Two strictly correlated electrons in a dot of 14 squares

In the continuous plane, the density ρ is constant on unit squares, listed with their lowest corners: A (1,0) 0.1, B (2,0) 0.1, C (3,0) 0.1, D (0,1) 0.1, E (1,1) 0.2, F (2,1) 0.3, G (3,1) 0.2, H (0,2) 0.1, J (1,2) 0.1, K (2,2) 0.3, L (3,2) 0.1, M (0,3) 0.1, P (1,3) 0.1, Q (2,3) 0.1. Pairs at distance d repel with w = 1/√(d² + 1). V is the least mean repulsion of any plan, a joint distribution of the 2 positions with density ρ.

Bounds on V are rounded outwards (lower ones down, upper ones up), and the constant κ is rounded up. Gaps come from the printed numbers.

With ∫rρ = (4.3, 3.9) and ∫r²ρ ≈ 20.73, the mean d² of a pair is at most about 2(20.73 − 33.7/2) = 7.76, which would need a fixed centre of mass. As w is falling and convex in d², V ≥ 0.337.

A plan on cell centres becomes a continuous one, with the same distances, when all particles slide together across their cells. This one gives V ≤ 0.395:
probability | cells | d² | repulsion, rounded
0.1 | AK | 5 | 0.408
0.1 | BK | 4 | 0.447
0.1 | CJ | 8 | 0.333
0.1 | DK | 5 | 0.408
0.1 | EG | 4 | 0.447
0.1 | EL | 5 | 0.408
0.1 | FM | 8 | 0.333
0.1 | FP | 5 | 0.408
0.1 | FQ | 4 | 0.447
0.1 | GH | 10 | 0.302

For a lower bound, take any plan and round each coordinate up or down at random, independently and without bias, to a mesh of spacing h. That adds a variance of h²/6 on average, so if w″ ≤ κ the repulsion rises by at most κh²/6 for each pair and axis, or κh²/3 in all. Here w″ peaks at d² = 1.5, and κ = 0.203 suffices. Whatever the plan, each cell's weight goes equally to its corners, giving node occupations m. So for any potential u on the nodes, the rounded plan costs at least the mesh bound, Σmu + min(repulsion − Σu), minimized over all their configurations. For h = 1, with an optimal u rounded:
y = 0, x = 1, 2, 3, 4: m = 0.025, 0.05, 0.05, 0.025; u = 0.075, 0.09, 0.075, 0
y = 1, x = 0, 1, 2, 3, 4: m = 0.025, 0.1, 0.175, 0.175, 0.075; u = 0.043, 0.146, 0.221, 0.182, 0.075
y = 2, x = 0, 1, 2, 3, 4: m = 0.05, 0.125, 0.225, 0.225, 0.075; u = 0.058, 0.189, 0.32, 0.245, 0.114
y = 3, x = 0, 1, 2, 3, 4: m = 0.05, 0.1, 0.15, 0.125, 0.025; u = 0.043, 0.138, 0.213, 0.174, 0.075
y = 4, x = 0, 1, 2, 3: m = 0.025, 0.05, 0.05, 0.025; u = 0, 0.067, 0.082, 0.067
Rounded down, Σmu is 0.3448 and the minimum is 0.0132, with particles at (2, 1) and (2, 3).

Finer meshes, with upper bounds from sliding plans across cells of side h (the best of which stands for V in gap/V), give
h | nodes | mesh bound | κh²/3, rounded up | V ≥ | V ≤ | gap/V | time
1 | 23 | 0.358 | 0.068 | 0.290 | 0.395 | 28% | 0.01 s
1/2 | 73 | 0.3655 | 0.0170 | 0.3485 | 0.3761 | 7.4% | 0.02 s
1/3 | 151 | 0.3683 | 0.0076 | 0.3607 | 0.3728 | 3.3% | 0.03 s
1/4 | 257 | 0.3691 | 0.0043 | 0.3648 | 0.3718 | 1.9% | 0.09 s
1/6 | 553 | 0.3696 | 0.0019 | 0.3677 | 0.3708 | 0.84% | 0.4 s
1/8 | 961 | 0.36986 | 0.00106 | 0.36880 | 0.37055 | 0.47% | 1 s

Averages over the finest plan (uncertified):
one electron in | its partner's position | distance
A, around (1.5, 0.5) | (2.6, 2.6) | 2.4
B, around (2.5, 0.5) | (2.2, 2.9) | 2.4
C, around (3.5, 0.5) | (2.0, 2.4) | 2.4
D, around (0.5, 1.5) | (2.9, 2.1) | 2.5
E, around (1.5, 1.5) | (3.5, 2.4) | 2.4
F, around (2.5, 1.5) | (1.2, 3.3) | 2.6
G, around (3.5, 1.5) | (1.1, 2.2) | 2.5
H, around (0.5, 2.5) | (3.0, 1.7) | 2.7
J, around (1.5, 2.5) | (3.5, 1.0) | 2.5
K, around (2.5, 2.5) | (1.8, 0.7) | 2.4
L, around (3.5, 2.5) | (1.4, 1.5) | 2.4
M, around (0.5, 3.5) | (2.5, 1.6) | 2.8
P, around (1.5, 3.5) | (2.6, 1.2) | 2.6
Q, around (2.5, 3.5) | (2.1, 1.2) | 2.4